Five impenetrable particles of unequal masses

Point particles of masses 1, 6, 1, 4 and 6 keep that order in a hard box of length 1. H = −Σ(1/mᵢ)∂ᵢ², and ψ vanishes at every contact, so this is a billiard in a 5-simplex. Bound its ground energy E, in units of π².

Bounds are rounded outwards (lower ones down, upper ones up). Percentages come from the printed bounds.

Equal masses m are free fermions with E = 55/m, and adding mass lowers E, so 55/6 ≤ E ≤ 55.

Let s₀, …, s₅ be the gaps. Their product φ is positive, and its local energy Hφ/φ, whose minimum is a lower bound (Barta), is 2/(s₀s₁) + 1/(3s₁s₂) + 2/(s₂s₃) + 1/(2s₃s₄) + 1/(3s₄s₅). Apply AM–GM with the weights (8, 1, 7, 2, 4)/22. The resulting monomial is least at s = (8, 9, 8, 9, 6, 4)/44, so π²E ≥ 8×22³/(4⁴·6⁷·7⁷·8²⁶·9¹⁸·24⁴)^(1/22), or E ≥ 16.26.

Dropping the kinetic energy of every (k + 1)-th particle turns it into a wall that may stand anywhere. A block between walls costs e/length², and by Hölder the blocks together cost at least (Σ∛e)³. Unequal blocks are triangles and tetrahedra, certified by finite elements. Their e and all cube roots are rounded down.

k | frozen particles | blocks' masses and e | cost
1 | 1, 3, 5 | (6) 1/6; (4) 1/4 | (0.550 + 0.629)³ ≥ 1.638
1 | 2, 4 | (1) 1; (1) 1; (6) 1/6 | (1 + 1 + 0.550)³ ≥ 16.58
2 | 1, 4 | (6, 1) 2.475; (6) 1/6 | (1.352 + 0.550)³ ≥ 6.880
2 | 2, 5 | (1) 1; (1, 4) 2.812 | (1 + 1.411)³ ≥ 14.01
2 | 3 | (1, 6) 2.475; (4, 6) 1.031 | (1.352 + 1.010)³ ≥ 13.17
3 | 1, 5 | (6, 1, 4) 5.466 | (1.761)³ ≥ 5.461
3 | 2 | (1) 1; (1, 4, 6) 5.678 | (1 + 1.784)³ ≥ 21.57
3 | 3 | (1, 6) 2.475; (4, 6) 1.031 | (1.352 + 1.010)³ ≥ 13.17
3 | 4 | (1, 6, 1) 9.806; (6) 1/6 | (2.140 + 0.550)³ ≥ 19.46

Each particle moves in k of its k + 1 rows, so E ≥ 1.638 + 16.58 ≥ 18.21, E ≥ (6.880 + 14.01 + 13.17)/2 ≥ 17.03 and E ≥ (5.461 + 21.57 + 13.17 + 19.46)/3 ≥ 19.88. From above, try Πsᵃ, with a power a for each gap.

gap | adjacent Σ1/m | a | Σ(1/m)/(2a − 1) | mean s
s₀ | 1 | 3/2 | 1/2 | 4/24 = 0.167
s₁ | 1 + 1/6 = 7/6 | 7/4 | 7/15 | 4.5/24 = 0.188
s₂ | 1/6 + 1 = 7/6 | 7/4 | 7/15 | 4.5/24 = 0.188
s₃ | 1 + 1/4 = 5/4 | 7/4 | 1/2 | 4.5/24 = 0.188
s₄ | 1/4 + 1/6 = 5/12 | 5/4 | 5/18 | 3.5/24 = 0.146
s₅ | 1/6 | 1 | 1/6 | 3/24 = 0.125

With Σ(2a + 1) = 24 and the fourth column's sum, Dirichlet's integral gives π²E ≤ 23×22×(107/45)/4. A polynomial factor improves on it:

degree | terms | E ≤ | excess over 21.57 | time
0 | 1 | 30.48 | 41% | 5 ms
1 | 6 | 29.65 | 37% | 6 ms
2 | 21 | 27.19 | 26% | 6 ms
3 | 56 | 26.49 | 23% | 9 ms

So 21.57 ≤ E ≤ 26.49, where the lower bound is the cost of freezing particle 2, since each row is a bound by itself. The last trial state has the mean gaps (0.178, 0.191, 0.192, 0.196, 0.138, 0.105).